Bottom of the lowest band, from local energies, in an orthorhombic lattice with space group Pmmn

A particle in the infinite continuum has H = −∇² + V, where

V = −0.2 C₁ + 0.2 C₂ + 0.2 C₃
C₁ = cos z
C₂ = sin x sin z
C₃ = sin y sin z

The coordinates are the phases bᵢ·r of the cell's reciprocal basis, so ∇² = ∂x² + 1.5∂y² + 0.5∂z², with energies in units of ħ²b₁²/2m. Reciprocal vectors G = (h, j, l) have integer entries, and |G|² = h² + 1.5j² + 0.5l². Bound the least energy E₀, which is measured from V's mean.

Bounds are rounded outwards (lower ones down, upper ones up). Percentages come from the printed numbers.

Term by term V ≥ −(0.2×1 + 0.2×1 + 0.2×1) = −0.6, and subdividing the cell proves V ≥ v = −0.448. To improve on E₀ ≥ −0.448, write H = (∇ + ∇S)†·(∇ + ∇S) + ε, with S real and periodic. Here ε = V + ∇²S − |∇S|² is the local energy of exp(−S). The first term is nonnegative and annihilates exp(−S), so min ε ≤ E₀ ≤ max ε (Barta).

Build S from C₁, C₂ and C₃. Each symmetrized wave C below has −∇²C = tC, so its coefficient in ∇Cᵢ·∇Cⱼ is that in CᵢCⱼ times (tᵢ + tⱼ − t)/2.

wave | t | size at most
C₁ | 0.5 | 1
C₂ | 1.5 | 1
C₃ | 2 | 1
C₄ = cos 2z | 2 | 1
C₅ = sin x sin y | 2.5 | 1
C₆ = sin x sin 2z | 3 | 1
C₇ = sin y sin 2z | 3.5 | 1
C₈ = cos 2x | 4 | 1
C₉ = sin x sin y cos 2z | 4.5 | 1
C₁₀ = cos 2x cos 2z | 6 | 1
C₁₁ = cos 2y | 6 | 1
C₁₂ = cos 2y cos 2z | 8 | 1

C₁² = 1/2 + (1/2) C₄, so |∇C₁|² = 1/4 − (1/4) C₄
C₁C₂ = (1/2) C₆, so ∇C₁·∇C₂ = −(1/4) C₆
C₁C₃ = (1/2) C₇, so ∇C₁·∇C₃ = −(1/4) C₇
C₂² = 1/4 − (1/4) C₄ − (1/4) C₈ + (1/4) C₁₀, so |∇C₂|² = 3/8 − (1/8) C₄ + (1/8) C₈ − (3/8) C₁₀
C₂C₃ = (1/2) C₅ − (1/2) C₉, so ∇C₂·∇C₃ = (1/4) C₅ + (1/4) C₉
C₃² = 1/4 − (1/4) C₄ − (1/4) C₁₁ + (1/4) C₁₂, so |∇C₃|² = 1/2 − (1/4) C₄ + (1/4) C₁₁ − (1/2) C₁₂

For S = s₁C₁ + s₂C₂ + s₃C₃, ε has mean −0.25 s₁² − 0.375 s₂² − 0.5 s₃², and its terms include C₁ times −0.2 − 0.5 s₁, C₂ times 0.2 − 1.5 s₂ and C₃ times 0.2 − 2 s₃.

The coefficients −0.4, 2/15 and 0.1 would make ∇²S cancel V. Tuned for a term-by-term estimate, S = −0.39 C₁ + 0.13 C₂ + 0.1 C₃ gives
ε = −0.0493625 − 0.005 C₁ + 0.005 C₂ + 0.0426375 C₄ − 0.0065 C₅ − 0.02535 C₆ − 0.0195 C₇ − 0.0021125 C₈ − 0.0065 C₉ + 0.0063375 C₁₀ − 0.0025 C₁₁ + 0.005 C₁₂.
The waves add up to at most 0.12644 in size, so E₀ ≥ −0.1759.

Tuned for the true minimum, S = −0.3 C₁ + 0.12 C₂ + 0.093 C₃ gives
ε = −0.0322245 − 0.05 C₁ + 0.02 C₂ + 0.014 C₃ + 0.02646225 C₄ − 0.00558 C₅ − 0.018 C₆ − 0.01395 C₇ − 0.0018 C₈ − 0.00558 C₉ + 0.0054 C₁₀ − 0.00216225 C₁₁ + 0.0043245 C₁₂.
At (π/2, π/2, 3π/2), ε ≈ −0.0790, and subdivision proves −0.0840 ≤ ε ≤ 0.061 everywhere.

Since min ε is concave in S, it can be maximized numerically, and then proved by subdivision. The listed waves join S in order of their terms' sizes in the last ε above. The shortfall is measured from the upper end of −0.0483981 ≤ E₀ ≤ −0.0483980, which Ritz's method and a Schur complement give in 722 fully symmetric functions (the ground state is positive, so it has that symmetry).

waves in S | rounded coefficients of C₁, C₂, C₃ | E₀ ≥ | relative shortfall | time
C₁, C₂ and C₃ | −0.29, 0.12, 0.092 | −0.0833 | 72% | 76 ms
+ C₄, C₆ | −0.36, 0.12, 0.099 | −0.0690 | 43% | 0.2 s
+ C₅, C₇, C₉ | −0.36, 0.13, 0.098 | −0.0642 | 33% | 0.3 s
+ C₈, C₁₀, C₁₁, C₁₂ | −0.36, 0.13, 0.099 | −0.0545 | 13% | 1.9 s
+ 12 more from the previous row's ε | −0.38, 0.13, 0.100 | −0.0498 | 2.9% | 0.9 s
+ 24 more from the previous row's ε | −0.38, 0.13, 0.100 | −0.048464 | 0.14% | 1.9 s

The dual of the first row minimizes the energy over densities subject only to the uncertainty relation ⟨−∇²⟩ ≥ (1/16) ⟨C₁⟩²/⟨1/4 − (1/4) C₄⟩ and those for other mixtures of C₁, C₂ and C₃. These means are uncertified:

mean of | relaxed density | ground state
C₁ | 0.44 | 0.35
C₂ | −0.14 | −0.06
C₃ | −0.11 | −0.05
−∇² | 0.055 | 0.043

Second-order perturbation theory gives −0.2²×(1/2)/0.5 − 0.2²×(1/4)/1.5 − 0.2²×(1/4)/2 ≈ −0.05167, which is provably too low, by about 6.8% of |E₀|.